One qubit and two modes with transverse coupling

With Pauli matrices X, Y, Z and untruncated oscillators a and b, in units of a's quantum,
H = 0.25Z + a†a + b†b + 0.8X(a + a†) + 0.4X(b + b†).
Bound the ground energy E from below, by sums of squares and by constraints on the ground state's moments.

Bounds are rounded outwards (lower ones down, upper ones up). Gaps and percentages come from the printed numbers, unless stated otherwise.

H is real and commutes with Z(−1)^(a†a + b†b). A Ritz state with up to 10 quanta gives E ≤ −0.874522, which is S ≈ 0.625 below the uncoupled level at −0.250. Dropping the squares A†A with A = 0.8X + a and A†A with A = 0.4X + b leaves −0.8 + 0.25Z, so E ≥ −1.0500, a gap of 0.28 S.

Any other squares A†A may be dropped too, if what remains acts on the qubit alone. Letting A combine a, a†, b, b† and qubit operators of the same symmetry gives −0.9272, closing 70% of that gap. Further terms in A, the best pair first:
Za and Za†: −0.8927, 90% closed (in their place, the pair with Zb would reach about −0.9126).
Zb and Zb†: −0.8890, 92% closed.

Pruned and rounded, such a certificate is H = R + Σ Qᵢⱼvᵢ†vⱼ, with Q positive semidefinite and given by its lower triangle:
v = (X, iY, a, a†, b, b†, Za, Za†, Zb),
Q = [0.421; −0.141, 0.434; 0.36, −0.027, 0.482; 0.029, −0.031, −0.003, 0.015; 0.186, −0.013, −0.007, 0, 0.495; 0.026, −0.027, 0.001, 0.011, 0, 0.01; −0.038, 0.373, 0.016, −0.002, 0.007, −0.005, 0.482; −0.034, 0.038, 0.002, −0.016, 0.003, −0.013, 0.003, 0.021; −0.014, 0.188, 0.006, 0.002, 0, 0, −0.004, −0.001, 0.495].
Expanding reproduces H's terms with oscillators, for example:
Xa: 0.36 + 0.029 + 0.373 + 0.038 = 0.8
Xb: 0.186 + 0.026 + 0.188 = 0.4
a†a: 0.482 + 0.015 + 0.482 + 0.021 = 1
b†b: 0.495 + 0.01 + 0.495 = 1
iYa: 0.038 − 0.034 + 0.027 − 0.031 = 0
iYb: 0.014 + 0.013 − 0.027 = 0
a²: −0.003 + 0.003 = 0
ab: 0.001 − 0.001 = 0
b†a: −0.007 + 0.011 − 0.004 = 0
Za²: 0.002 − 0.002 = 0
What remains is R = −0.901, so E ≥ −0.901. This short version closes 85% of the first gap.

Allowing every A that is linear in the oscillators is the same as minimizing ⟨H⟩ over moments of degree 2 with all ⟨A†A⟩ ≥ 0, and gives −0.8890. An eigenstate also has ⟨[H, O]⟩ = 0, which that optimum violates. Of the most violated cases, these four gain most, with shares from unrounded bounds:
[H, Xa] = −0.8 − Xa + 0.5iYa has the mean 0.040. Imposed alone, it closes 10% of what is left.
[H, Xb] = −0.4 − Xb + 0.5iYb has the mean 0.020. Imposed alone, it closes 2.2% of what is left.
[H, iYa] = −0.8Z + 0.5Xa − iYa − 1.6(Za² + Za†a) − 0.8(Zab + Zb†a) has the mean 0.040. Imposed alone, it closes under 1% of what is left.
[H, iYb] = −0.4Z + 0.5Xb − iYb − 1.6(Zab + Za†b) − 0.8(Zb² + Zb†b) has the mean 0.020. Imposed alone, it closes under 1% of what is left.
A ground state has ⟨O†[H, O]⟩ ≥ 0 as well, since O cannot lower its energy. The cases that limit the fourth moments are
O = a²: ⟨1.6Xa†²a + 2a†²a²⟩ ≤ 0.
O = ab: ⟨0.4Xa†b†a + 0.8Xa†b†b + 2a†b†ab⟩ ≤ 0.
O = b²: ⟨0.8Xb†²b + 2b†²b²⟩ ≤ 0.

In the table O runs over the products whose commutator fits the degree, and ⟨Oᵢ†[H, Oⱼ]⟩ is a positive matrix.
constraints | moments | lower bound | gap/S | time
degree 2: squares | 17 | −0.8890 | 0.023 | 10 ms
and [H, O] | 17 | −0.8850 | 0.017 | 10 ms
and O†[H, O] | 17 | −0.8850 | 0.017 | 20 ms
degree 4: squares alone | 75 | −0.8890 | 0.023 | 50 ms
and O†[H, O] for O = a², ab, b² | 75 | −0.87537 | 0.0014 | 40 ms
and [H, O] | 75 | −0.87509 | 9.1e-4 | 50 ms
and O†[H, O] | 75 | −0.874584 | 9.9e-5 | 0.1 s
Squares of degree 4 alone gain nothing, as their quartic terms cannot cancel. The solver's residuals are bounded with the ground state's ‖aᵏψ‖ ≤ 0.8ᵏ and ‖bᵏψ‖ ≤ 0.4ᵏ, which follow from taking those powers for O. Maximizing ⟨H⟩ under the last row's constraints gives E ≤ −0.87437 with no trial state.

With ⟨H⟩ held below the Ritz bound, the sixth row encloses these moments of the equal mixture of ground states:
moment | first row's optimum (uncertified) | proved
⟨Z⟩ | −0.423 | [−0.395, −0.391]
⟨Xa⟩ | −0.727 | [−0.705, −0.702]
⟨Xb⟩ | −0.363 | [−0.3521, −0.3514]
⟨a²⟩ | 0.581 | [0.5623, 0.5634]
⟨a†a⟩ | 0.536 | [0.503, 0.506]
⟨b†b⟩ | 0.134 | [0.1259, 0.1265]